6 to 49 fermions held together by a power-law potential

N identical fermions move in the three-dimensional continuum at zero total momentum, with H = Σpᵢ²/2m + Σv(rᵢⱼ) over all pairs and v(r) = r⁴. Units are ħ = m = 1. They have four spin states. Bound the bottom E of the spectrum when these hold 2 + 2 + 1 + 1, 3 + 3 + 3 + 1, 9 + 8 + 7 + 7 or 20 + 15 + 11 + 3 particles.

Bounds are rounded outwards (lower ones down, upper ones up), with each boson energy in the summary rounded up. Gaps come from the printed numbers.

Pairs. At zero total momentum H is the sum over pairs of ap² + v with a = 2/N (Hall–Post), so an even pair is above that operator's lowest even level, and an odd pair above its lowest odd one. Even pairs outnumber odd ones by at most Σ(column − row) over the Young diagram whose columns are the spin populations.
Stars. H is also half the sum, over each choice of a central particle, of the others moving independently around it in ap² + v with a = 1/(N − 1) (Lévy-Leblond). They must fill its levels by Pauli's rule. Let Fₙ be the sum of the lowest n states; labels such as 1p count the levels within a partial wave. A spin state with n particles then contributes [(N − n)Fₙ + nFₙ₋₁]/2.
Upper bounds come from determinants of oscillator orbitals, the lowest being exp(−r²/2s), filled in the order x, y, z, xx, xy, xz, yy, …. With Q quanta, their internal kinetic energy is (Q + (3/2)(N − 1))/2s, and their potential energy is a sum of Talmi integrals Iₖ, the means of v in the densities r²ᵏ exp(−r²/2s). As v is convex in r², any tangent α + λr² lies below it, and that solvable problem bounds E from the same side (envelope theory).

N = 2 + 2 + 1 + 1. At a = 1/3 the even and odd levels are at least 1.826 and 3.417. The diagram gives 5, so at least 5 of the 15 pairs are odd, and E ≥ 10 × 1.826 + 5 × 3.417 ≥ 35.34. At a = 1/5 the lowest states are at or above 1.299 (1s) and 2.431 (1p ×3), so E ≥ 4 F₂ + 7 F₁ = 4 × 3.730 + 7 × 1.299 ≥ 24.01. The determinant has Q = 2 and ⟨H⟩ = 4.75/s + (39/4)I₀ + (9/2)I₁ + (3/4)I₂. At s = 0.189, I₀, I₁, … ≈ 0.5358150, 1.250235, 2.250423, so ⟨H⟩ ≈ 25.1323 + 12.5381 and E ≤ 37.68. The tangent at r = 0.919 has α ≈ −0.71328 and λ ≈ 1.6891, so E ≥ 15α + 9.5√(12λ) ≥ 32.07.

N = 3 + 3 + 3 + 1. At a = 1/5 the even and odd levels are at least 1.299 and 2.431. The diagram gives 3, so at least 21 of the 45 pairs are odd, and E ≥ 24 × 1.299 + 21 × 2.431 ≥ 82.2. At a = 1/9 the lowest states are at or above 0.878 (1s) and 1.642 (1p ×3), so E ≥ 10.5 F₃ + 4.5 F₂ + 4.5 F₁ = 10.5 × 4.162 + 4.5 × 2.520 + 4.5 × 0.878 ≥ 58.9. The determinant has Q = 6 and ⟨H⟩ = 9.75/s + 21I₀ + 18I₁ + 6I₂. At s = 0.154, I₀, I₁, … ≈ 0.3557, 0.8301, 1.494, so ⟨H⟩ ≈ 63.3 + 31.4 and E ≤ 94.7. The tangent at r = 0.882 has α ≈ −0.6052 and λ ≈ 1.556, so E ≥ 45α + 19.5√(20λ) ≥ 81.5.

N = 9 + 8 + 7 + 7. At a = 2/31 the even and odd levels are at least 0.611 and 1.143. The diagram gives −63, so at least 264 of the 465 pairs are odd, and E ≥ 201 × 0.611 + 264 × 1.143 ≥ 424.5. At a = 1/30 the lowest states are at or above 0.393 (1s), 0.736 (1p ×3) and 1.122 (1d ×5), so E ≥ 11 F₉ + 16 F₈ + 28 F₇ + 7 F₆ = 11 × 8.211 + 16 × 7.089 + 28 × 5.967 + 7 × 4.845 ≥ 404.7. The determinant has Q = 42 and ⟨H⟩ = 43.5/s + (7765/64)I₀ + (3043/16)I₁ + (1199/32)I₂ + (1251/16)I₃ + (2421/64)I₄. At s = 0.0968, I₀, I₁, … ≈ 0.1406, 0.3280, 0.5903, 0.9277, 1.340, so ⟨H⟩ ≈ 449.4 + 224.8 and E ≤ 674.2. The tangent at r = 0.805 has α ≈ −0.4199 and λ ≈ 1.296, so E ≥ 465α + 87√(62λ) ≥ 584.6.

N = 20 + 15 + 11 + 3. At a = 2/49 the even and odd levels are at least 0.4504 and 0.8426. The diagram gives −307, so on average at least 741.5 of the 1176 pairs are odd, and E ≥ 434.5 × 0.4504 + 741.5 × 0.8426 ≥ 820.4. At a = 1/48 the lowest states are at or above 0.2876 (1s), 0.5382 (1p ×3), 0.8209 (1d ×5), 0.8816 (2s), 1.1299 (1f ×7) and 1.2138 (2p ×3), so E ≥ 14.5 F₂₀ + 10 F₁₉ + 17 F₁₅ + 7.5 F₁₄ + 19 F₁₁ + 5.5 F₁₀ + 23 F₃ + 1.5 F₂ = 14.5 × 18.4390 + 10 × 17.2252 + 17 × 12.5378 + 7.5 × 11.4079 + 19 × 8.0182 + 5.5 × 6.8883 + 23 × 1.3640 + 1.5 × 0.8258 ≥ 961.1. The determinant has Q = 95 and ⟨H⟩ ≈ 83.5/s + 86993 s². At s = 0.0783, ⟨H⟩ ≈ 1066.41 + 533.34 and E ≤ 1599.8. The tangent at r = 0.793 has α ≈ −0.39545 and λ ≈ 1.2577, so E ≥ 1176α + 167√(98λ) ≥ 1388.9.

Summary. The first bound puts every pair in the even level. The gap is between the best lower bound and the upper one, relative to the trial state's kinetic energy.
N | no Pauli rule | parity | stars | envelope | upper bound | gap
2 + 2 + 1 + 1 | 27.39 | 35.34 | 24.01 | 32.07 | 37.68 | 9.3% (parity)
3 + 3 + 3 + 1 | 58.4 | 82.2 | 58.9 | 81.5 | 94.7 | 20% (parity)
9 + 8 + 7 + 7 | 284.1 | 424.5 | 404.7 | 584.6 | 674.2 | 20% (envelope)
20 + 15 + 11 + 3 | 529.6 | 820.4 | 961.1 | 1388.9 | 1599.8 | 20% (envelope)
Subtracting the energy of a Gaussian state of as many bosons proves that antisymmetry costs at least 35.34 − 27.75 = 7.59 for N = 6, 82.2 − 59.3 = 22.9 for N = 10, 584.6 − 287.8 = 296.8 for N = 31 and 1388.9 − 536.4 = 852.5 for N = 49.